Free energy of the Blume–Emery–Griffiths model on the triangle-centred kagome lattice

The infinite triangle-centred kagome lattice has sites A to E in each cell (x,y). The bonds are A–B, A–C(−1,0), A–E(0,−1), B–C, B–C(−1,0), B–D, B–E, B–E(0,−1), C–D, C–E, C–E(1,−1), D–E and their translates, where a bare letter means cell 0. Each site has a spin σ = +1, 0 or −1. The Boltzmann weight has a factor (1/2)^(σᵢσⱼ) · (1/3)^(σᵢ²σⱼ²) for each bond and (1/2)^(σᵢ²) for each site. Z sums these weights on a box of N sites with free boundaries. Bound p = lim (ln Z)/N, which is −βf per site.

Bounds are rounded outwards (lower ones down, upper ones up). Gaps and percentages come from the printed numbers.

Give the states +, 0, − independent probabilities (2/11, 7/11, 2/11) on A and D; (1/11, 9/11, 1/11) on B, C and E. By Gibbs–Bogoliubov, p is at least any state's entropy plus its mean log weight, here 0.7231 + 0.1190 ln(1/3) + (14/55) ln(1/2), so p ≥ 0.4159.

Order the sites by y, then x, then letter, and write the weight as a product of one factor W per site, which depends on that site and on a few earlier ones, its shield. Summing over the last site turns its W into a number R(shield), and so on backwards, so each site multiplies Z by between min R and max R. Moving a positive factor from some sites in one W to their translates in another leaves p unchanged, and can make R more even. Each site is numbered 0, and its shield 1, 2, … is the first k of its list, but always includes those before the semicolon, with which it interacts.
A: C(−1,0), E(0,−1); E(1,−1), E(−1,0), E(2,−1), E(−2,0)
B: A, C(−1,0), E(0,−1); E(1,−1), E(−1,0), E(2,−1)
C: B, E(1,−1); E(2,−1), E(−1,0), E(3,−1), E(−2,0)
D: C, B; E(−1,0), E(2,−1), E(−2,0), E(1,−1)
E: D, C, B; E(−1,0), E(2,−1), E(−2,0)
Shield states are listed up to reversing all spins.

With nothing moved, only the sites that interact with site 0 matter.
A: W = (1/2)^(σ₀² + σ₀σ₁ + σ₀σ₂) · (1/3)^(σ₀²σ₁² + σ₀²σ₂²), so R(++) = 1/72 + 1 + 2/9 = 89/72, R(+0) = R(0+) = 1/12 + 1 + 1/3 = 17/12, R(+−) = 2×1/18 + 1 = 10/9, R(00) = 2×1/2 + 1 = 2.
B: W = (1/2)^(σ₀² + σ₀σ₁ + σ₀σ₂ + σ₀σ₃) · (1/3)^(σ₀²σ₁² + σ₀²σ₂² + σ₀²σ₃²), so R(+++) = 1/432 + 1 + 4/27 = 497/432, R(++0) = R(+0+) = R(0++) = 1/72 + 1 + 2/9 = 89/72, R(++−) = R(+−+) = R(+−−) = 1/108 + 1 + 1/27 = 113/108, R(+00) = R(0+0) = R(00+) = 1/12 + 1 + 1/3 = 17/12, R(+0−) = R(+−0) = R(0+−) = 2×1/18 + 1 = 10/9, R(000) = 2×1/2 + 1 = 2.
C: W = (1/2)^(σ₀² + σ₀σ₁ + σ₀σ₂) · (1/3)^(σ₀²σ₁² + σ₀²σ₂²), so R(++) = 1/72 + 1 + 2/9 = 89/72, R(+0) = R(0+) = 1/12 + 1 + 1/3 = 17/12, R(+−) = 2×1/18 + 1 = 10/9, R(00) = 2×1/2 + 1 = 2.
D: W = (1/2)^(σ₀² + σ₀σ₁ + σ₀σ₂) · (1/3)^(σ₀²σ₁² + σ₀²σ₂²), so R(++) = 1/72 + 1 + 2/9 = 89/72, R(+0) = R(0+) = 1/12 + 1 + 1/3 = 17/12, R(+−) = 2×1/18 + 1 = 10/9, R(00) = 2×1/2 + 1 = 2.
E: W = (1/2)^(σ₀² + σ₀σ₁ + σ₀σ₂ + σ₀σ₃) · (1/3)^(σ₀²σ₁² + σ₀²σ₂² + σ₀²σ₃²), so R(+++) = 1/432 + 1 + 4/27 = 497/432, R(++0) = R(+0+) = R(0++) = 1/72 + 1 + 2/9 = 89/72, R(++−) = R(+−+) = R(+−−) = 1/108 + 1 + 1/27 = 113/108, R(+00) = R(0+0) = R(00+) = 1/12 + 1 + 1/3 = 17/12, R(+0−) = R(+−0) = R(0+−) = 2×1/18 + 1 = 10/9, R(000) = 2×1/2 + 1 = 2.
Hence 10/9 × 113/108 × 10/9 × 10/9 × 113/108 ≤ e^(5p) ≤ 2 × 2 × 2 × 2 × 2, and 0.081 ≤ p ≤ 0.694.

At k = 2, move factors from 1 of A to 0 of C; 2 of A to 0 of E; 2 of C to 0 of E; 2 of D to 0 of B; 1 of D to 0 of C; 3 of E to 0 of B; 2 of E to 0 of C and 1,2 of D to 0,1 of C.
A: W = (1/2)^(σ₀² + σ₀σ₁ + σ₀σ₂) · (1/3)^(σ₀²σ₁² + σ₀²σ₂²) · (5/4)^(σ₁² + σ₂²), so R(++) = 0.0217 + 1.5625 + 0.3472 ≈ 1.931, R(+0) = R(0+) = 0.104 + 1.250 + 0.417 = 1.771, R(+−) = 2×0.0868 + 1.5625 ≈ 1.736, R(00) = 2×0.500 + 1 = 2.000.
B: W = (1/2)^(σ₀² + σ₀σ₁ + σ₀σ₂ + σ₀σ₃) · (1/3)^(σ₀²σ₁² + σ₀²σ₂² + σ₀²σ₃²) · (5/8)^(σ₀²) · (5/6)^(σ₀²), so R(+++) = 0.001 + 1 + 0.077 = 1.078, R(++0) = R(+0+) = R(0++) = 0.007 + 1 + 0.116 = 1.123, R(++−) = R(+−+) = R(+−−) = 0.005 + 1 + 0.019 = 1.024, R(+00) = R(0+0) = R(00+) = 0.043 + 1 + 0.174 = 1.217, R(+0−) = R(+−0) = R(0+−) = 2×0.029 + 1 = 1.058, R(000) = 2×0.2604 + 1 ≈ 1.521.
C: W = (1/2)^(σ₀² + σ₀σ₁ + σ₀σ₂) · (1/3)^(σ₀²σ₁² + σ₀²σ₂²) · (4/5)^(σ₀²) · (6/5)^(−σ₀² + σ₂²) · (5/8)^(σ₀²) · (7/5)^(σ₀²σ₁²), so R(++) = 7/720 + 6/5 + 7/45 = 983/720, R(+0) = 7/144 + 1 + 7/36 = 179/144, R(+−) = 2×7/180 + 6/5 = 23/18, R(0+) = 1/24 + 6/5 + 1/6 = 169/120, R(00) = 2×5/24 + 1 = 17/12.
D: W = (1/2)^(σ₀² + σ₀σ₁ + σ₀σ₂) · (1/3)^(σ₀²σ₁² + σ₀²σ₂²) · (8/5)^(σ₁² + σ₂²) · (5/7)^(σ₁²σ₂²), so R(++) = 8/315 + 64/35 + 128/315 = 712/315, R(+0) = R(0+) = 2/15 + 8/5 + 8/15 = 34/15, R(+−) = 2×32/315 + 64/35 = 128/63, R(00) = 2×1/2 + 1 = 2.
E: W = (1/2)^(σ₀² + σ₀σ₁ + σ₀σ₂ + σ₀σ₃) · (1/3)^(σ₀²σ₁² + σ₀²σ₂² + σ₀²σ₃²) · (4/5)^(σ₀²) · (5/6)^(σ₀² − σ₂² − σ₃²), so R(+++) = 713/450, R(++0) = R(+0+) = 25/18, R(++−) = R(+−+) = R(+−−) = 334/225, R(+00) = 1/18 + 1 + 2/9 = 23/18, R(+0−) = R(+−0) = 58/45, R(0++) = R(000) = 1/75 + 36/25 + 16/75 = 5/3, R(0+0) = R(00+) = 23/15, R(0+−) = 116/75.
Hence, rounding outwards, 1.736 × 1.024 × 179/144 × 2 × 23/18 ≤ e^(5p) ≤ 2.000 × 1.521 × 17/12 × 34/15 × 5/3, and 0.346 ≤ p ≤ 0.558.

Next, arbitrary moved factors are optimized for each side separately, the lower one by a local search. The upper bound is then the Markov entropy decomposition, which replaces the entropy per site by that of a site given its shield. Gaps are relative to Δ = p + 0.5353, the gain over uniformly random states, which is 1.00 at the midpoint of the best bounds.
k | shield states | p ≥ | p ≤ | gap/Δ | time
2 | 43 | 0.4664 | 0.4704 | 0.40% | 0.4 s
3 | 70 | 0.4664 | 0.4704 | 0.40% | 0.3 s
4 | 205 | 0.467076 | 0.467157 | 0.0081% | 0.5 s
5 | 610 | 0.467082 | 0.467129 | 0.0047% | 1 s
6 | 1,825 | 0.4670900 | 0.4670952 | 0.00052% | 12 s

The Bethe approximation, 0.4732, lies 0.61% of Δ above the best upper bound. At k = 4, the upper bound is 0.694 with nothing moved, 0.5189 with one-site factors, 0.467251 with pairs and 0.467157 with triples, as with all factors.

The local distribution that attains the k = 6 upper bound has, uncertified, ⟨σᵢσⱼ⟩ = −0.024, ⟨σᵢ²σⱼ²⟩ = 0.042 and ⟨σᵢ²⟩ = 0.279, against 0, 0.050 and 0.255 in the product state. With the weight (1/2)^(σᵢ²) changed to w^(σᵢ²), w = 100/201 gives p ≤ 0.4657047 and w = 201/400 gives p ≤ 0.4684884. As p is convex in ln w, with slope ⟨σᵢ²⟩, chords to p ≥ 0.4670900 prove 0.2777 ≤ ⟨σᵢ²⟩ ≤ 0.2804, averaged over sites.